Exactly solvable pieces for the SU(3) Heisenberg model on a bond-depleted face-centred cubic lattice, J = (1, 1, 2/3, 2/3)

SU(3) spins, each with three colours, sit on an infinite face-centred cubic lattice with 1/3 of its bonds removed. Its 3D cell has two sites (A1, A2), and A2(0,0,−1) is A2 shifted by (0,0,−1) cells. Each cell's eight bonds form four symmetry classes:
class 1, J₁ = 1: A1–A2, A1–A2(0,0,−1) (making chains)
class 2, J₂ = 1: A1–A1(1,0,0), A2–A2(1,0,0) (making chains)
class 3, J₃ = 2/3: A1–A2(1,0,0), A1–A2(1,0,−1) (making chains)
class 4, J₄ = 2/3: A1–A2(0,1,0), A1–A2(0,1,−1) (making chains)
H = Σ J Pᵢⱼ counts each bond once, and Pᵢⱼ swaps two sites' colours. Bound the ground-state energy per site, e.

Decimal bounds are rounded outwards (lower ones down, upper ones up). Gaps and percentages come from the printed numbers.

Let pₖ be the mean of ⟨P⟩ over class k. The classes have 1, 1, 1 and 1 bonds per site, so e = p₁ + p₂ + (2/3)p₃ + (2/3)p₄. An operator inequality on a small piece, averaged over its symmetry copies, constrains p₁, p₂, p₃ and p₄ in any state. Minimizing e under such constraints gives a lower bound. A piece's sites are numbered as listed. The sum C of all swaps within a set equals Σ (column − row) over the boxes of its Young diagram, which has at most three rows, and subsets' diagrams combine by the Littlewood–Richardson rule. Diagrams are given by row lengths, in the order of the C terms.

Single bonds allow −1 ≤ p₁, p₂, p₃, p₄ ≤ 1, so e ≥ −10/3, with the optimum p = (−1, −1, −1, −1).

Stars.
(a) On the six-arm star {A1, A2, A1(1,0,0), A1(−1,0,0), A2(1,0,0), A2(0,0,−1), A2(1,0,−1)}, P₁₂+P₁₃+P₁₄+P₁₅+P₁₆+P₁₇ = C(1…7) − C(2…7) has minimum −2, at [3,3,1] [3,3] (C = 1, 3), [4,2,1] [4,2] (C = 3, 5) and [5,1,1] [5,1] (C = 7, 9), and next −1. Its bonds 1–2, 1–6 (class 1), 1–3, 1–4 (class 2) and 1–5, 1–7 (class 3) give 2p₁ + 2p₂ + 2p₃ ≥ −2, which the last optimum's −6 violates.
(b) The six-arm star {A1, A2, A1(1,0,0), A1(−1,0,0), A2(0,1,0), A2(0,0,−1), A2(0,1,−1)} has the levels of (a). Its bonds 1–2, 1–6 (class 1), 1–3, 1–4 (class 2) and 1–5, 1–7 (class 4) give 2p₁ + 2p₂ + 2p₄ ≥ −2, which the last optimum's −6 violates.
(c) On the eight-arm star {A1, A2, A1(1,0,0), A1(−1,0,0), A2(1,0,0), A2(0,1,0), A2(0,0,−1), A2(1,0,−1), A2(0,1,−1)}, P₁₂+P₁₃+P₁₄+P₁₅+P₁₆+P₁₇+P₁₈+P₁₉ = C(1…9) − C(2…9) has minimum −2, at [4,4,1] [4,4] (C = 6, 8), [5,3,1] [5,3] (C = 8, 10), [6,2,1] [6,2] (C = 12, 14) and others, and next −1. Its bonds 1–2, 1–7 (class 1), 1–3, 1–4 (class 2), 1–5, 1–8 (class 3) and 1–6, 1–9 (class 4) give 2p₁ + 2p₂ + 2p₃ + 2p₄ ≥ −2, which the last optimum's −8 violates.
By (a), (b) and (c), e = (1/6)(2p₁ + 2p₂ + 2p₃) + (1/6)(2p₁ + 2p₂ + 2p₄) + (1/6)(2p₁ + 2p₂ + 2p₃ + 2p₄) ≥ −1/3 − 1/3 − 1/3 = −1, now at p = (0, −1, 0, 0).

Simplices gain nothing, as p = (0, −1, 0, 0) still satisfies the one inequality kept for these pieces: p₁ + p₂ + p₃ ≥ −3, from equal weights on the triangle {A1, A2, A2(1,0,0)}.

Complete multipartite pieces.
(d) On the square {A1, A2, A1(−1,0,0), A2(1,0,0)} (opposite corners first), P₁₃+P₁₄+P₂₃+P₂₄ = C(1…4) − C(3,4) − C(1,2) has minimum −2, at [2,1,1] [2] [1,1] (C = −2, 1, −1) and [2,2] [2] [2] (C = 0, 1, 1), up to swapping like groups of sites, and next 0, for example at [2,1,1] [1,1] [1,1] (C = −2, −1, −1). Its bonds 1–3, 2–4 (class 2) and 1–4, 2–3 (class 3) give 2p₂ + 2p₃ ≥ −2, which the last optimum's −2 just meets.
They gain nothing, as p = (0, −1, 0, 0) still satisfies all 7 inequalities kept for these pieces. The others aren't listed here.

Pieces with weighted inner bonds gain nothing, as p = (0, −1, 0, 0) still satisfies all 108 inequalities kept for these pieces, which aren't listed here.

Trial states give upper bounds.
A group of n sites, antisymmetrized in n colours, has P = −1 inside. Between groups of n and m sites with s colours in common, ⟨P⟩ = s/(nm).
Colour {A1, A1(1,0,0)} with 1,2, {A2, A2(1,0,0)} with 2,3 and {A1(0,0,1), A2(0,0,1)} with 1,3, and repeat by (1,1,−1), (1,−1,0) and (0,1,1). Then p₁ = (−1 + 5 × 1/4)/6 = 1/24, p₂ = (2 × (−1) + 4 × 1/4)/6 = −1/6, p₃ = 1/4 and p₄ = 1/4, so e ≤ 5/24 < 0.2084.
Colour {A1, A1(1,0,0), A2(1,0,0)} with 1,2,3 and {A2, A1(−1,0,0), A2(−1,0,0)} with 1,2,3, and repeat by (1,1,−1), (1,−1,0) and (0,1,1). Then p₁ = (2 × (−1) + 4 × 1/3)/6 = −1/9, p₂ = (2 × (−1) + 4 × 1/3)/6 = −1/9, p₃ = (2 × (−1) + 4 × 1/3)/6 = −1/9 and p₄ = 1/3, so e ≤ −2/27 < −0.0740.
Random colours have e = 10/9, and the second state gains 32/27 on that.

Each row keeps the pieces above it, except in the last column. Gaps run from the exact fractions above to the −2/27 of the second state, relative to that gain.
pieces added | inequalities kept for these pieces (the strongest for each left side) | e ≥ | gap | e ≥ from these and single bonds
single bonds | 8 | −3.3334 | 275% | −3.3334
stars | 39 | −1.0000 | 78% | −1.0000
simplices | 1 | −1.0000 | 78% | −3.3334
complete multipartite pieces | 7 | −1.0000 | 78% | −1.6667
pieces with weighted inner bonds | 108 | −1.0000 | 78% | −1.3334
The last column also rests on:
  2p₁ + 2p₄ ≥ −2, from equal weights on the square {A1, A1(0,1,0), A2(0,1,0), A2(0,1,−1)} (opposite corners first)
  2p₁ + 2p₂ ≥ −2, from equal weights on the square {A1, A2(1,0,0), A2, A1(1,0,0)} (opposite corners first)
  2p₁ + 2p₂ + 2p₃ + 2p₄ ≥ −3, from weights 1 (1–2, 1–3, 1–4, 1–5, 1–6, 1–7, 5–6, 5–7) on the 7-site piece {A1, A1(1,0,0), A2(0,1,0), A2(0,1,−1), A1(−1,0,0), A2, A2(0,0,−1)}
  4p₁ + 2p₂ + 2p₃ + 2p₄ ≥ −3, from weights 1 (1–2, 1–3, 1–4, 1–5, 1–6, 1–7, 1–8, 1–9, 7–8, 7–9) on the 9-site piece {A1, A2, A1(−1,0,0), A2(0,1,0), A2(0,0,−1), A2(0,1,−1), A1(1,0,0), A2(1,0,0), A2(1,0,−1)}
  for complete multipartite pieces, e = (1/3)(2p₂ + 2p₃) + (1/3)(2p₁ + 2p₄) + (1/6)(2p₁ + 2p₂) ≥ −2/3 − 2/3 − 1/3 = −5/3
  for pieces with weighted inner bonds, e = (1/3)p₂ + (1/6)(2p₁ + 2p₂ + 2p₃ + 2p₄) + (1/6)(4p₁ + 2p₂ + 2p₃ + 2p₄) ≥ −1/3 − 1/2 − 1/2 = −4/3
Of the inequalities kept in all rows together, 146 aren't printed above, as no bound in the table needs them.

So −1.0000 ≤ e ≤ −0.0740. The second state leaves slack 4/3 in (a), 20/9 in (b) and 2 in (c). Multiplied by 1/6, 1/6 and 1/6, that is 24%, 40% and 36% of the gap of 25/27.

With unweighted pieces alone, the bound depends on the number of colours as follows:
colours | inequalities that decide | e ≥
2 | 2p₁ + 2p₂ + 2p₄ ≥ −1 (six-arm star); 2p₁ + 2p₂ + 2p₃ + 2p₄ ≥ −1 (eight-arm star); p₁ + p₂ + p₃ ≥ 0 (triangle) | −1/3
3 | 2p₁ + 2p₂ + 2p₃ ≥ −2 (six-arm star); 2p₁ + 2p₂ + 2p₄ ≥ −2 (six-arm star); 2p₁ + 2p₂ + 2p₃ + 2p₄ ≥ −2 (eight-arm star) | −1
4 | 2p₁ + 2p₂ + 2p₃ ≥ −3 (six-arm star); 2p₁ + 2p₂ + 2p₄ ≥ −3 (six-arm star); 2p₁ + 2p₂ + 2p₃ + 2p₄ ≥ −3 (eight-arm star) | −3/2
5 | 2p₁ + 2p₂ + 2p₃ ≥ −4 (six-arm star); 2p₁ + 2p₂ + 2p₄ ≥ −4 (six-arm star); 2p₁ + 2p₂ + 2p₃ + 2p₄ ≥ −4 (eight-arm star) | −2
6 | p₁ ≥ −1 (bond); p₂ ≥ −1 (bond); 2p₁ + 2p₂ + 2p₃ + 2p₄ ≥ −5 (eight-arm star) | −7/3
8 | p₁ ≥ −1 (bond); p₂ ≥ −1 (bond); 2p₁ + 2p₂ + 2p₃ + 2p₄ ≥ −7 (eight-arm star) | −3